The ²L terms of g¹⁵ with Coulomb repulsion on a sphere: a test of Hund's first rule by pair counting

15 electrons occupy the 18 states of one l = 4 shell, without spin–orbit coupling. With n_λ the number of pairs of orbital angular momentum λ,
H = 100 n₀ + 17 n₁ + 20 n₂ − 7 n₃ − n₄ − 17 n₅ − 6 n₆ − 18 n₇ + 20 n₈,
scaled and rounded from Coulomb repulsion on a sphere's surface, less its monopole part. Bound E, the lowest of the two ²L terms, and compare it with the term that Hund's rules pick.

Bounds are rounded outwards (lower ones down, upper ones up), and the distance to Hund's term up. Gaps and percentages come from the printed numbers.

Hund's term ⁴M occurs once and contains the determinant with m = 4, …, −4 up and m = 4, 3, 2, 1, 0, −1 down. That has n₀ = 2/3, n₁ = 6, n₂ = 10/3, n₃ = 14, n₄ = 6, n₅ = 295/13, n₆ = 26/3, n₇ = 420/13 and n₈ = 34/3, so E(⁴M) ≈ −661.31.

Minimizing ⟨H⟩ over mean n_λ ≥ 0, under conditions that every state obeys, bounds E from below. Of the 105 pairs, spin 1/2 makes Y = n₁ + n₃ + n₅ + n₇ = S(S + 1)/2 + 3·15·13/8 = 147/2 triplets. L = 8 fixes X = 2 n₁ + 6 n₂ + 12 n₃ + 20 n₄ + 30 n₅ + 42 n₆ + 56 n₇ + 72 n₈ at 72 + 15·13·20 = 3972. So E ≥ −1455.6, at n₅ ≈ 56.42, n₆ = 63/2 and n₇ = 222/13. The squares of the charge and spin multipoles of rank k ≤ 8 can't be negative: G_k = 15 + 2 Σ R_k n_λ ≥ 0 and G′_k = 45 + 2 (Σ_(λ odd) − 3 Σ_(λ even)) R_k n_λ ≥ 0, with the 6j symbol R_k = 9(−1)^λ{4 4 λ; 4 4 k}. The three holes form pairs too. In a channel of w = 2λ + 1 (singlet) or 3(2λ + 1) (triplet) states, reordering the operators counts h_λ = n_λ + w(1 − 2·15/18) ≥ 0 of them, so n₀ ≥ 2/3, n₁ ≥ 6, n₂ ≥ 10/3, n₃ ≥ 14, n₄ ≥ 6, n₅ ≥ 22, n₆ ≥ 26/3, n₇ ≥ 30 and n₈ ≥ 34/3. With v particles unpaired (the seniority), the quasi-spin Casimir gives n₀ = (15 − v)(5 − v)/36. Only v = 3 occurs here, so n₀ = 2/3.

Each step imposes the violated condition that raises the bound most. Only the closest runners-up are named, and bounds come from the unrounded minima.
1. G₂ = 15 + (1540 n₀ + 1309 n₁ + 883 n₂ + 334 n₃ − 230 n₄ − 665 n₅ − 791 n₆ − 392 n₇ + 784 n₈)/770 is −74.8 there. Imposing G₂ ≥ 0 gives E ≥ −947.9, at n₃ = 25, n₄ = 328/13, n₇ = 97/2 and n₈ = 163/26. In its place, n₈ ≥ 34/3 would give −1147.9, G′₆ (which was −44) would give −1253.3 and n₁ ≥ 6 would give −1258.1.
2. G₄ = 15 + (2002 n₀ + 1001 n₁ − 299 n₂ − 949 n₃ − 467 n₄ + 581 n₅ + 721 n₆ − 784 n₇ + 196 n₈)/1001 is −57.2 there. Imposing G₄ ≥ 0 gives E ≥ −738.4, at n₁ = 484/35, n₃ = 93/5, n₆ = 988/35, n₇ = 575/14 and n₈ = 229/70. In its place, n₅ ≥ 22 would give −788.4, G′₇ (which was −41) would give −843.3 and n₈ ≥ 34/3 would give −850.0.
3. Imposing n₀ ≥ 2/3 gives E ≥ −697.3, at n₀ = 2/3, n₁ ≈ 13.25, n₃ ≈ 18.47, n₆ ≈ 27.86, n₇ ≈ 41.78 and n₈ ≈ 2.97. In its place, n₅ ≥ 22 would give −712.3.
4. Imposing n₅ ≥ 22 gives E ≥ −671.2, at n₀ = 2/3, n₁ ≈ 0.992, n₃ ≈ 28.87, n₅ = 22, n₆ ≈ 15.61, n₇ ≈ 21.64 and n₈ ≈ 15.23. In its place, G₈ (which was −14) would give −679.3.
5. Imposing n₂ ≥ 10/3 gives E ≥ −665.9, at n₀ = 2/3, n₁ ≈ 1.82, n₂ = 10/3, n₃ ≈ 23.73, n₅ = 22, n₆ ≈ 14.33, n₇ ≈ 25.96 and n₈ ≈ 13.17. In its place, n₁ ≥ 6 would give −668.9.
6. Imposing n₁ ≥ 6 gives E ≥ −663.9, at n₀ = 2/3, n₁ = 6, n₂ = 10/3, n₃ = 273/22, n₄ = 233/26, n₅ = 22, n₆ = 118/15, n₇ = 364/11 and n₈ ≈ 10.67. In its place, G₇ (which was −14) would give −664.6.
7. Imposing n₃ ≥ 14 gives E ≥ −653.5, at n₀ = 2/3, n₁ = 6, n₂ = 10/3, n₃ = 14, n₄ ≈ 6.15, n₅ = 22, n₆ ≈ 10.41, n₇ = 63/2 and n₈ ≈ 10.94. In its place, n₈ ≥ 34/3 would give −659.7.
8. Imposing n₈ ≥ 34/3 gives E ≥ −645.5, at n₀ = 2/3, n₁ = 6, n₂ = 10/3, n₃ = 14, n₄ = 243/44, n₅ ≈ 22.98, n₆ ≈ 10.64, n₇ ≈ 30.52 and n₈ = 34/3.
9. Imposing n₄ ≥ 6 gives E ≥ −643.5, at n₀ = 2/3, n₁ = 6, n₂ = 10/3, n₃ = 14, n₄ = 6, n₅ = 587/26, n₆ = 61/6, n₇ = 402/13 and n₈ = 34/3.
Now all 25 hold. The linear program's multipliers give a certificate, in which no term after the first is negative in this sector. Using Σ n_λ = 105,
H = −16729/26 + (1357/13) h₀ + (320/13) h₂ + (428/13) h₁ + (121/13) h₃ + (353/13) h₈ + (54/13) h₄ − (149/13) (Y − 147/2) − (1/26) (X − 3972) ≥ −16729/26.

The best ²L vector in 6 determinants, with n_λ ≈ 0.67, 6.00, 3.33, 14.00, 6.50, 22.16, 9.66, 31.34, 11.34, gives E ≤ −641.1. Its excess of 2.4 over −643.5 comes from the certificate's terms (multiplier times value in the unrounded state), led by (54/13)·0.504 for h₄ (87%) and (353/13)·0.00491 for h₈ (6%). The other 7% is rounding. The linear program (5 ms) leaves a gap of 12% of 20.3, that vector's distance to ⁴M. For O cubic in the fermion operators, O†O + OO† ≥ 0 has no three-body part. These T1 and T2 conditions (0.1 s) don't change the figure.
So 17.8 ≤ E − E(⁴M) ≤ 20.3. The ²L terms obey Hund's first rule, as is proved from step 7 on.

Lower and upper bounds on the lowest term of each of these types, measured from ⁴M:
term | how many | linear program | + T1, T2 | at most
²F | 2 | 27.9 | 27.9 | 49.0
²G | 3 | 25.1 | 25.1 | 31.3
²H | 3 | 22.8 | 22.8 | 28.1
²I | 2 | 20.1 | 20.6 | 38.4
²K | 2 | 18.4 | 19.2 | 22.1
²L | 2 | 17.8 | 17.8 | 20.3
²M | 1 | 19.9 | 21.3 | 47.2
²N | 1 | 37.2 | 37.2 | 37.4
²O | 1 | 56.3 | 56.3 | 56.5